Temple's bound with a proved gap for a 10-site piece of the triangular lattice in the Hubbard model

The sites, with one orbital each, lie on a triangular grid:

 1   2   3   4
   5   6   7   8
     9      10

The 17 nearest-neighbour bonds are 1–2–3–4, 5–6–7–8, 1–5, 2–5, 2–6, 3–6, 3–7, 4–7, 4–8, 5–9, 6–9, 7–10 and 8–10. The Hamiltonian is H = −t Σ hᵢⱼ + U Σ nᵢ↑nᵢ↓, where hᵢⱼ = Σσ (c†ᵢσ cⱼσ + h.c.) hops along a bond. Here t = 1 and U = 2, so energies are in units of t.

With three electrons and total spin 1/2, this finite lattice model has 330 multiplets, with energies E₀ ≤ E₁ ≤ …. We bound E₀ from both sides, using only products of the Hamiltonian with vectors.

Bounds are rounded outwards: lower ones (including Temple's ρ) down, and upper ones (the mean energies) up. Differences and percentages come from the printed numbers.

Temple's inequality says that a state with mean energy m and variance σ² gives E₀ ≥ m − σ²/(ρ − m), provided that m < ρ ≤ E₁. It follows from ⟨(H − E₀)(H − ρ)⟩ ≥ 0. A Ritz value for E₁ is an upper bound, so it can't serve as ρ. But the repulsion is positive, so no level Eⱼ falls as U grows, and at U = 0 all are known. The one-electron levels are −3.7470, −2.5327, −0.7929, −0.6506, 0.0888, 1, 1.1983, 1.4596, 1.9082 and 2.0683. Listing their occupations from the lowest up, the free doublets begin:

level | occupations | energy
E₀ | 21 | −10.0267
E₁ | 12 | −8.8124
E₂ | 201 | −8.2869
E₃ | 2001 | −8.1446
E₄ | 20001 | −7.4052
E₅–E₆ | 111 | −7.0726

So ρ = −8.813 is valid at U = 2. The trial states are Lanczos vectors grown from the free ground doublet, which has Σ⟨nᵢ↑nᵢ↓⟩ = 3×0.004 + 0.031 + 0.027 + 0.015 + 0.028 + 0.050 + 0.052 + 0.012 = 0.227, and so m ≈ −10.0267 + 2×0.227. The tridiagonal matrix begins with −9.57, 0.27, −2.37, −1.67, −2.83 on its diagonal and 0.84, 2.21, 2.67, 2.88 beside it. Lehmann's bound is Temple's for the vector of the same Krylov space that makes it highest. Widths are shares of the 0.0770 that m gains in all.

Lanczos steps | m ≥ E₀ | σ² | ρ − m | Temple | width | Lehmann | width
0 | −9.573 | 0.701 | 0.760 | −10.50 | 1204% | −10.50 | 1204%
1 | −9.6438 | 0.0347 | 0.8308 | −9.686 | 55% | −9.684 | 52%
2 | −9.6489 | 0.00535 | 0.8359 | −9.6554 | 8.4% | −9.6544 | 7.1%
3 | −9.64975 | 0.000922 | 0.83675 | −9.6509 | 1.5% | −9.65065 | 1.2%
4 | −9.649923 | 0.000250 | 0.836923 | −9.65023 | 0.40% | −9.65014 | 0.28%
6 | −9.649970 | 0.000037 | 0.836970 | −9.650015 | 0.058% | −9.649995 | 0.032%
8 | −9.649981 | 0.0000059 | 0.836981 | −9.649989 | 0.010% | −9.649985 | 0.0052%

Taking E₀ ≈ −9.649981, after one step the upper bound is off by 0.0062 and Temple's by 0.036. The inequality allows the admixed states to sit at ρ, 0.837 above E₀, while their typical excitation energy σ²/(m − E₀) is 0.0347/0.0062 ≈ 5.6. The numerical E₁ ≈ −8.471 in place of ρ would narrow Temple's last bracket by a factor of 1.41. Temple's last bound is −9.649989, and Lehmann's best gives −9.649985 ≤ E₀ ≤ −9.649981. This doublet is nondegenerate, with the next at least 0.836981 higher.